Bounds on the lowest ²Σ⁺ and ⁴Σ⁺ levels of HeH₅⁴⁺ (line, R = 2 bohr)

Three electrons move in the continuum around fixed nuclei: H(1), He, H(2), H(3), H(4) and H(5) lie on a line in that order, with spacing R, where R = 2. In atomic units Ĥ = h₁ + h₂ + h₃ + 1/r₁₂ + 1/r₁₃ + 1/r₂₃, with h = −∇²/2 − 1/r_H(1) − 2/r_He − 1/r_H(2) − 1/r_H(3) − 1/r_H(4) − 1/r_H(5). Energies omit the nuclear repulsion, 3·1/2 + 2·2/2 + 3·1/4 + 2/4 + 2·1/6 + 2/6 + 1/8 + 2/8 + 1/10 ≈ 5.892. The point group is C∞v, of whose rotations about the z axis only multiples of 45° are used to sort the states. In each of the sectors ²Σ⁺ (totally symmetric) and ⁴Σ⁺, the levels are E₀ ≤ E₁ ≤ …, with each multiplet counted once. Enclose E₀.

Bounds are rounded outwards (lower ones and ρ down, upper ones up). Percentage gaps come from the printed numbers.

The simplest bound unites the centres. With the hydrogen-like g_A = −∇²/2 − 7/r_A, h = (1/7)g_H(1) + (2/7)g_He + (1/7)g_H(2) + (1/7)g_H(3) + (1/7)g_H(4) + (1/7)g_H(5), so dropping the repulsion and filling each g's shells gives at least −55.125 for doublets (1s² 2s) and −36.75 for quartets (1s 2s 2p). The states of h below −1.02 are counted by the eigenvalues above 1 of its Birman–Schwinger kernel. Expanding that in 1710 Sturmians, with a bound on the rest, shows that eigenvalue number 26 is at most 0.995, so there are only 25: 11×σ + 5×π + 2×δ. Gaussian orbitals |i⟩ approximate those, and 2×π + 5×σ more allow for correlation. Bounds on their residuals prove h ≥ Σ eᵢ|i⟩⟨i| − 1.02(1 − P), where P projects on all 34. These are the main ones used below, with their radius about the centre of charge, their mean inverse distance from each kind of centre (which shows where they sit) and their e:

orbital | √⟨r²⟩ | ⟨1/r_H(1)⟩ | ⟨1/r_He⟩ | ⟨1/r_H(2)⟩ | ⟨1/r_H(3)⟩ | ⟨1/r_H(4)⟩ | ⟨1/r_H(5)⟩ | e
1σ | 2.67 | 0.50 | 1.99 | 0.52 | 0.25 | 0.17 | 0.13 | −3.567
2σ | 1.71 | 0.25 | 0.45 | 0.98 | 0.72 | 0.34 | 0.20 | −2.569
3σ | 2.93 | 0.24 | 0.33 | 0.53 | 0.68 | 0.72 | 0.33 | −2.281
4σ | 4.16 | 0.85 | 0.52 | 0.32 | 0.30 | 0.36 | 0.24 | −2.046
5σ | 3.8 | 0.37 | 0.39 | 0.42 | 0.57 | 0.53 | 0.46 | −1.913
1π | 2.9 | 0.34 | 0.58 | 0.48 | 0.29 | 0.19 | 0.14 | −1.840
1δ | 3.5 | 0.24 | 0.33 | 0.35 | 0.28 | 0.20 | 0.15 | −1.265

Without repulsion a configuration has its bare energy, the sum of its e. Bazley's projection restores part of the repulsion: by Cauchy–Schwarz, 1/r₁₂ is at least the operator that is (Q r₁₂ Q)⁻¹ on a set Q of orbital pairs and 0 elsewhere. One use of it is to split Ĥ into pairs, as half the sum of hᵢ + hⱼ + 2/rᵢⱼ. Each term is then above −5.547 (³Σ⁺) as a triplet and −5.556 (¹Σ⁺) as a singlet. That gives (3/4)(−5.547 − 5.556) ≥ −8.328 for doublets, which have on average 3/2 pairs of each kind, and (3/2)(−5.547) ≥ −8.321 for quartets, whose three pairs are all triplets. With the three projected repulsions kept together, a state with an electron outside P is only known to lie above the other two electrons' bound plus that electron's −1.02. That is a ceiling on the bounds, at −6.135 − 1.02 = −7.155 for doublets and −5.800 − 1.02 = −6.820 for quartets. With all pairs in Q, the sectors with the lowest bounds are:

sector | lowest configuration | bare | configurations | E₀ ≥
²Σ⁺ | (1σ)² 2σ | −3.567 − 3.567 − 2.569 = −9.703 | 2306 | −8.100
²Π | (1σ)² 1π | −3.567 − 3.567 − 1.840 = −8.974 | 2639 | −7.275
²Δ | (1σ)² 1δ | −3.567 − 3.567 − 1.265 = −8.399 | 1502 | ceiling
²Σ⁻ | 1σ (1π)² | −3.567 − 1.840 − 1.840 = −7.247 | 946 | ceiling
⁴Σ⁺ | 1σ 2σ 3σ | −3.567 − 2.569 − 2.281 = −8.417 | 954 | −7.490
⁴Π | 1σ 2σ 1π | −3.567 − 2.569 − 1.840 = −7.976 | 1239 | −6.914
⁴Δ | 1σ 2σ 1δ | −3.567 − 2.569 − 1.265 = −7.401 | 676 | ceiling
⁴Σ⁻ | 1σ (1π)² | −3.567 − 1.840 − 1.840 = −7.247 | 538 | ceiling

The next bare energies in ²Σ⁺ are (1σ)² 3σ at −9.415, (1σ)² 4σ at −9.180 and (1σ)² 5σ at −9.047. The next bare energies in ⁴Σ⁺ are 1σ 2σ 4σ at −8.182, 1σ 2σ 5σ at −8.049 and 1σ 3σ 4σ at −7.894. With Q limited to pairs of the lowest orbitals (68 s in all), the ceiling and the first two levels' bounds are:

orbitals | ²Σ⁺ ceiling | E₀ ≥ | E₁ ≥ | ⁴Σ⁺ ceiling | E₀ ≥ | E₁ ≥
2 | −7.250 | −8.512 | −8.277 | −6.869 | −8.085 | −7.896
3 | −7.248 | −8.275 | −8.197 | −6.827 | −7.854 | −7.721
4 | −7.239 | −8.192 | −8.133 | −6.825 | −7.719 | −7.516
7 | −7.225 | −8.175 | −7.916 | −6.824 | −7.511 | −7.356
11 | −7.217 | −8.166 | −7.905 | −6.823 | −7.504 | −7.244
17 | −7.212 | −8.160 | −7.898 | −6.822 | −7.498 | −7.235
25 | −7.204 | −8.152 | −7.890 | −6.822 | −7.497 | −7.231
29 | −7.196 | −8.143 | −7.880 | −6.821 | −7.494 | −7.229
34 | −7.155 | −8.100 | −7.837 | −6.820 | −7.490 | −7.222

For a normalized ψ of K symmetrized correlated Gaussians, λ = ⟨Ĥ⟩ is an upper bound and r = (Ĥ − λ)ψ is the residual. If λ < ρ ≤ E₁, then (Ĥ − E₀)(Ĥ − ρ) ≥ 0, which gives Temple's E₀ ≥ λ − ‖r‖²/(ρ − λ). Even with half its kinetic energy, h is certified to stay above −7.5. So with T the electrons' kinetic energy and any s > 0, Ĥ + c ≥ (T + s)/2 for c = 22.5 + s/2. Dividing the product by Ĥ + c discounts the residual's short wavelengths, and gives the weighted bound E₀ ≥ λ − μ(ρ + c)/(ρ − λ) for a certified μ ≥ 2⟨r|(T + s)⁻¹|r⟩. Both norms are rounded up far enough to cover the rounding of λ.

²Σ⁺ has ρ = −7.837, s = 5 and c = 25:

K | λ | ‖r‖² | μ | Temple's bound | weighted bound | seconds
4 | −7.820 | 6.26 | 0.183 | no bound | no bound | 0.3
8 | −7.902 | 5.24 | 0.118 | −88.6 | −39.060 | 0.7
16 | −7.951 | 3.81 | 0.0616 | −41.4 | −17.226 | 1.6
32 | −7.983 | 2.61 | 0.0270 | −25.9 | −11.157 | 4.5
64 | −7.995 | 1.52 | 0.0104 | −17.62 | −9.125 | 15
128 | −7.999 | 1.05 | 0.00375 | −14.49 | −8.397 | 56
256 | −8.0010 | 0.471 | 0.000887 | −10.88 | −8.0939 | 230

In the last row ρ − λ = 0.1640, so the weighted bound subtracts 0.000887·17.163/0.1640 ≤ 0.0929.

⁴Σ⁺ has ρ = −7.222, s = 5 and c = 25:

K | λ | ‖r‖² | μ | Temple's bound | weighted bound | seconds
4 | −7.259 | 5.48 | 0.177 | −155.4 | −92.306 | 0.4
8 | −7.359 | 3.98 | 0.103 | −36.5 | −20.725 | 0.7
16 | −7.408 | 3.19 | 0.0602 | −24.6 | −13.162 | 1.5
32 | −7.437 | 2.30 | 0.0315 | −18.2 | −10.042 | 4.3
64 | −7.452 | 1.60 | 0.0124 | −14.41 | −8.411 | 16
128 | −7.458 | 0.906 | 0.00432 | −11.30 | −7.784 | 55
256 | −7.4601 | 0.498 | 0.00114 | −9.56 | −7.5453 | 230

In the last row ρ − λ = 0.2381, so the weighted bound subtracts 0.00114·17.778/0.2381 ≤ 0.0852.

Here are the lower bounds together. In brackets is each one's gap to the best upper bound, relative to the ionization energy (the ion's ground energy, from a separate trial function, less this level's upper bound: −6.048 + 8.001 = 1.953 for ²Σ⁺) and the mean electron repulsion (0.858 for ⁴Σ⁺).

method | ²Σ⁺ | ⁴Σ⁺
united centres | −55.125 (2413%) | −36.75 (3414%)
bare | −9.703 (87%) | −8.417 (112%)
pairs | −8.328 (17%) | −8.321 (100%)
Bazley, 34 orbitals | −8.100 (5.1%) | −7.490 (3.5%)
Temple | −10.88 (147%) | −9.56 (245%)
weighted | −8.0939 (4.8%) | −7.5453 (9.9%)
E₀ ∈ | [−8.0939, −8.0010] | [−7.490, −7.4601]

⁴Σ⁺ − ²Σ⁺ is in [0.5110, 0.6338], and the first row whose bound on ⁴Σ⁺ proves that order is "Bazley, 34 orbitals". Adding at least 5.891 for the centres puts ²Σ⁺ above −2.203, at least 1.144 above separated ground-state He + H + H⁺ + H⁺ + H⁺ + H⁺ (at most −(2 − 5/16)² − 1/2 ≤ −3.347, by a screened 1s² trial function). Adding at least 5.891 for the centres puts ⁴Σ⁺ above −1.599, at least 1.401 above separated ground-state He⁺ + H + H + H⁺ + H⁺ + H⁺ (−2 − 1/2 − 1/2 = −3). The lowest doublet is ²Σ⁺, as the same methods give ²Π ≥ −7.275 and at least −7.155 in every other sector. The lowest quartet is ⁴Σ⁺, as the same methods give ⁴Π ≥ −6.914 and at least −6.820 in every other sector. The last trial functions have these means, which are not bounds (Σ runs over the electrons or their pairs, and equivalent centres are averaged):

state | kinetic energy | r₁₂ | Σ1/rᵢⱼ | Σ1/r_H(1) | Σ1/r_He | Σ1/r_H(2) | Σ1/r_H(3) | Σ1/r_H(4) | Σ1/r_H(5)
²Σ⁺ | 3.507 | 3.79 | 1.367 | 1.158 | 3.528 | 1.515 | 1.390 | 1.134 | 0.622
⁴Σ⁺ | 3.397 | 4.35 | 0.858 | 0.915 | 2.593 | 1.812 | 1.466 | 1.465 | 0.872